An electron around a charged core in a spherical shell with a Neumann wall: local-energy bounds

In effective atomic units, H = −½∇² + 1/r acts in the 3D continuum region 2 < r < 6, with ∂ψ/∂r = 0 at r = 2 and ψ = 0 at r = 6. Bound E, the lowest level with ℓ = 0, from both sides. Levels are counted within that sector.

Bounds, including intermediate ones, are rounded outwards (lower ones down, upper ones up). Gaps and shortfalls come from the printed numbers.

Since 1/r ≥ 1/6, and the lowest level without it is at least 0.1637, E ≥ 0.3303.

Put r = 2 + 4x and write the radial function as f(x)/r. On 0 < x < 1,
  Hf = [−(1 + 2x)f″ + 16f]/(32 + 64x).
The boundary conditions are f′(0) = 2f(0) and f(1) = 0. If f > 0 inside, E lies between the extremes of the local energy e = Hf/f (Barta). For e to stay finite, f needs f″(1) = 0.

For f = a₀ + a₁x + a₂x² + a₃x³ that means 2a₀ − a₁ = 0, a₀ + a₁ + a₂ + a₃ = 0 and a₂ + 3a₃ = 0, so f = 2 + 4x − 9x² + 3x³ = (1 − x)(2 + 6x − 3x²). Then e = (25 + 66x − 24x²)/(32 + 160x + 144x² − 96x³), which is least at x = 1 and greatest at x = 0, so 67/240 ≤ E ≤ 0.78125.

Degree 4 allows:
  f = (1 − x)(1 + 3x + 3x² − 3x³) = 1 + 2x − 6x³ + 3x⁴,
  f′ = 2 − 18x² + 12x³,
  f″ = −36x + 36x²,
  (32 + 64x)·Hf = 16 + 68x + 36x² − 168x³ + 48x⁴,
  e = (4 + 21x + 30x² − 12x³)/(8 + 40x + 72x² + 24x³ − 48x⁴).
Expand both polynomials in x^j(1 − x)^(4 − j):
j | numerator | denominator | ratio
0 | 4 | 8 | 0.500
1 | 37 | 72 | 0.514
2 | 117 | 240 | 0.488
3 | 127 | 320 | 0.397
4 | 43 | 96 | 0.448
The denominators are positive, so f has no other zero and e is a weighted mean of the ratios. Rows 3 and 1, rounded outwards, prove 0.396 ≤ E ≤ 0.514. Subdivision sharpens that to 0.429 ≤ E ≤ 0.504, with e least near x = 0.76.

Degree 8 does better:
  f = (1 − x)(13 + 39x + 47x² − 18x³ − 15x⁴ − 29x⁵ + 28x⁶ − 6x⁷) = 13 + 26x + 8x² − 65x³ + 3x⁴ − 14x⁵ + 57x⁶ − 34x⁷ + 6x⁸,
  f′ = 26 + 16x − 195x² + 12x³ − 70x⁴ + 342x⁵ − 238x⁶ + 48x⁷,
  f″ = 16 − 390x + 36x² − 280x³ + 1710x⁴ − 1428x⁵ + 336x⁶,
  (32 + 64x)·Hf = 192 + 774x + 872x² − 832x³ − 1102x⁴ − 2216x⁵ + 3432x⁶ − 1216x⁷ + 96x⁸,
  e = (96 + 483x + 919x² + 503x³ − 48x⁴ − 1156x⁵ + 560x⁶ − 48x⁷)/(208 + 1040x + 2000x² + 1216x³ − 816x⁴ − 944x⁵ − 480x⁶ + 800x⁷ − 192x⁸).
Expand both polynomials in x^j(1 − x)^(8 − j):
j | numerator | denominator | ratio
0 | 96 | 208 | 0.46154
1 | 1251 | 2704 | 0.46265
2 | 6988 | 15104 | 0.46266
3 | 21536 | 46704 | 0.46112
4 | 39877 | 86224 | 0.46248
5 | 44343 | 96000 | 0.46191
6 | 28450 | 61616 | 0.46173
7 | 9590 | 20768 | 0.46177
8 | 1309 | 2832 | 0.46222
Rows 3 and 2, rounded outwards, prove 0.46111 ≤ E ≤ 0.46266. Subdivision sharpens that to 0.46153 ≤ E ≤ 0.46224, with e least at x = 0.

The next level in the sector is Δ ≈ 0.644 higher. Polynomials fitted to flatten e about a numerical solution's energy, checked exactly, give:
degree | lower | upper | gap/Δ | seconds
5 | 0.446 | 0.480 | 0.053 | 0.01
7 | 0.4614 | 0.4626 | 0.0019 | 0.01
9 | 0.461982 | 0.462008 | 4.0e-5 | 0.01
11 | 0.4619933 | 0.4619963 | 4.7e-6 | 0.02
14 | 0.461994721 | 0.461994788 | 1.0e-7 | 0.02

At E ≈ 0.4620 the eigenfunction's series begins 1 + 2x + 0.608x² − 4.93x³ + 0.0616x⁴ − 1.27x⁵, and f/13 begins 1 + 2x + 0.615x² − 5x³ + 0.231x⁴ − 1.08x⁵. The printed f of degree 8 has ⟨r⟩ ≈ 3.655, against 3.655 for the eigenfunction (both uncertified). Its bounds are 0.0011 Δ apart, while its mean energy is only 1.7e-8 Δ above E (from unrounded values). The comparison bound falls short of the best upper bound by 0.20 Δ (potential's minimum).

Local-energy bounds on the same level as the outer wall moves:
outer wall's r | lower | upper
4.8 | 0.63995 | 0.63996
5.6 | 0.50787 | 0.50788
6 | 0.46199 | 0.46200
7.2 | 0.36440 | 0.36441